A waveguide of width 4 with three bulges

x | 0 | 2 | 6 | 9 | 11 | 14 | 20 | 22 | 28 | 30 | 31 | 34
ceiling | 4 | 5 | 5 | 4 | 4 | 4 | 4 | 1 | 3 | 2 | 1 | 2
floor | 0 | −1 | −2 | −1 | −1 | −2 | −3 | −4 | −5 | −4 | −3 | −2

Two hard walls run straight between these heights, and level beyond them. Bound the eigenvalues λₙ of −∇² below the continuum.

Bounds are rounded outwards (lower ones down, upper ones up), and all levels with the potential V are rounded down. Gaps and percentages come from the printed numbers.

The continuum's edge is π²/16 = 0.6168503. A cross-section of width w costs at least V = π²/w², so the lowest level of −f″ + Vf is a lower bound. Trial states f(x) times the local transverse ground state instead see W = V + (π²(a² + ab + b²)/3 + (a − b)²/4)/w², where a and b are the floor's and ceiling's slopes. So every level of −f″ + Wf is an upper bound (Born–Huang).

x | w | a, b | Ww²
0 to 2 | 4 to 6 | −1/2, 1/2 | 13π²/12 + 1/4 = 10.94
2 to 6 | 6 to 7 | −1/4, 0 | 49π²/48 + 1/64 = 10.09
6 to 9 | 7 to 5 | 1/3, −1/3 | 28π²/27 + 1/9 = 10.35
9 to 11 | 5 | 0, 0 | π² = 9.870
11 to 14 | 5 to 6 | −1/3, 0 | 28π²/27 + 1/36 = 10.26
14 to 20 | 6 to 7 | −1/6, 0 | 109π²/108 + 1/144 = 9.968
20 to 22 | 7 to 5 | −1/2, −3/2 | 25π²/12 + 1/4 = 20.81
22 to 28 | 5 to 8 | −1/6, 1/3 | 37π²/36 + 1/16 = 10.21
28 to 30 | 8 to 6 | 1/2, −1/2 | 13π²/12 + 1/4 = 10.94
30 to 31 | 6 to 4 | 1, −1 | 4π²/3 + 1 = 14.16
31 to 34 | 4 | 1/3, 1/3 | 10π²/9 = 10.97

At the energy edge − κ², the solution that decays on the left starts with f′/f = κ. By Sturm, a level lies lower exactly if f has a node or ends with f′/f < −κ. In unit steps, integrate with each step's least V at κ = 0.62, and with its largest W at κ = 0.54. The integration carries unrounded values.

to x | w there | least V | f′/f | largest W | f′/f
1 | 5 | 0.395 | 0.487 | 0.684 | 0.580
2 | 6 | 0.274 | 0.357 | 0.438 | 0.442
3 | 25/4 | 0.253 | 0.278 | 0.280 | 0.273
4 | 13/2 | 0.234 | 0.219 | 0.258 | 0.160
5 | 27/4 | 0.217 | 0.166 | 0.239 | 0.061
6 | 7 | 0.201 | 0.115 | 0.221 | −0.044
7 | 19/3 | 0.201 | 0.075 | 0.258 | −0.118
8 | 17/3 | 0.246 | 0.083 | 0.322 | −0.137
9 | 5 | 0.307 | 0.144 | 0.414 | −0.059
10 | 5 | 0.395 | 0.262 | 0.395 | 0.010
11 | 5 | 0.395 | 0.333 | 0.395 | 0.077
12 | 16/3 | 0.347 | 0.336 | 0.411 | 0.149
13 | 17/3 | 0.307 | 0.308 | 0.361 | 0.160
14 | 6 | 0.274 | 0.268 | 0.320 | 0.133
15 | 37/6 | 0.260 | 0.233 | 0.277 | 0.074
16 | 19/3 | 0.246 | 0.200 | 0.262 | 0.009
17 | 13/2 | 0.234 | 0.168 | 0.249 | −0.069
18 | 20/3 | 0.222 | 0.135 | 0.236 | −0.174
19 | 41/6 | 0.211 | 0.100 | 0.224 | −0.339
20 | 7 | 0.201 | 0.062 | 0.213 | −0.703
21 | 6 | 0.201 | 0.029 | 0.578 | −1.339
22 | 5 | 0.274 | 0.068 | 0.832 | node
23 | 11/2 | 0.326 | 0.149 | 0.408 | –
24 | 6 | 0.274 | 0.166 | 0.337 | –
25 | 13/2 | 0.234 | 0.143 | 0.284 | –
26 | 7 | 0.201 | 0.098 | 0.242 | –
27 | 15/2 | 0.175 | 0.036 | 0.208 | –
28 | 8 | 0.154 | −0.043 | 0.181 | –
29 | 7 | 0.154 | −0.129 | 0.223 | –
30 | 6 | 0.201 | −0.184 | 0.304 | –
31 | 4 | 0.274 | −0.174 | 0.885 | –
32 | 4 | 0.617 | 0.198 | 0.685 | –
33 | 4 | 0.617 | 0.459 | 0.685 | –
34 | 4 | 0.617 | 0.569 | 0.685 | –

The first ends above −0.62 with no node, so no level is below 0.2324. The second has a node, so λ₁ ≤ 0.3253. These and finer steps give these levels, where with V only the first is a bound:

step | levels with V | with W
1 | 0.2442, 0.2830, 0.2989, 0.3979, 0.4752, 0.5418 | 0.3176, 0.3333, 0.3485, 0.4879, 0.5822
1/4 | 0.2587, 0.2943, 0.3102, 0.4144, 0.4948, 0.5606 | 0.3009, 0.3149, 0.3337, 0.4695, 0.5502, 0.6013
1/32 | 0.2632, 0.2980, 0.3139, 0.4194, 0.5010, 0.5668 | 0.2959, 0.3107, 0.3300, 0.4642, 0.5414, 0.5941

Cutting off a lead 1.5 widths down with a Robin wall of coefficient κ leaves a tail that costs at least its threshold minus κ². So λₙ is at least the smaller of that and the cut region's n-th level, which finite elements bound by Lehmann–Goerisch. The same functions, with tails that decay at the rate κ, give upper bounds. Binding is the edge minus the upper bound.

n | κ | lower | upper | binding/edge | gap/binding
1 | 0.5738 | 0.287492 | 0.287498 | 53.4% | 0.0018%
2 | 0.5563 | 0.307252 | 0.307254 | 50.2% | 0.00065%
3 | 0.5391 | 0.326072 | 0.326073 | 47.1% | 0.00034%
4 | 0.4085 | 0.449919 | 0.449924 | 27.1% | 0.0030%
5 | 0.3148 | 0.517709 | 0.517716 | 16.1% | 0.0071%
6 | 0.1884 | 0.581314 | 0.581319 | 5.76% | 0.014%

Neumann cuts at x = 0 and 34 leave level 7 at or above 0.6852, so exactly six levels lie below the edge. Of the binding energies of the first six, in steps of 1/32, V gives 107%, 103%, 104%, 118%, 117% and 141%, and W gives 97%, 99%, 99%, 91%, 76% and 64%.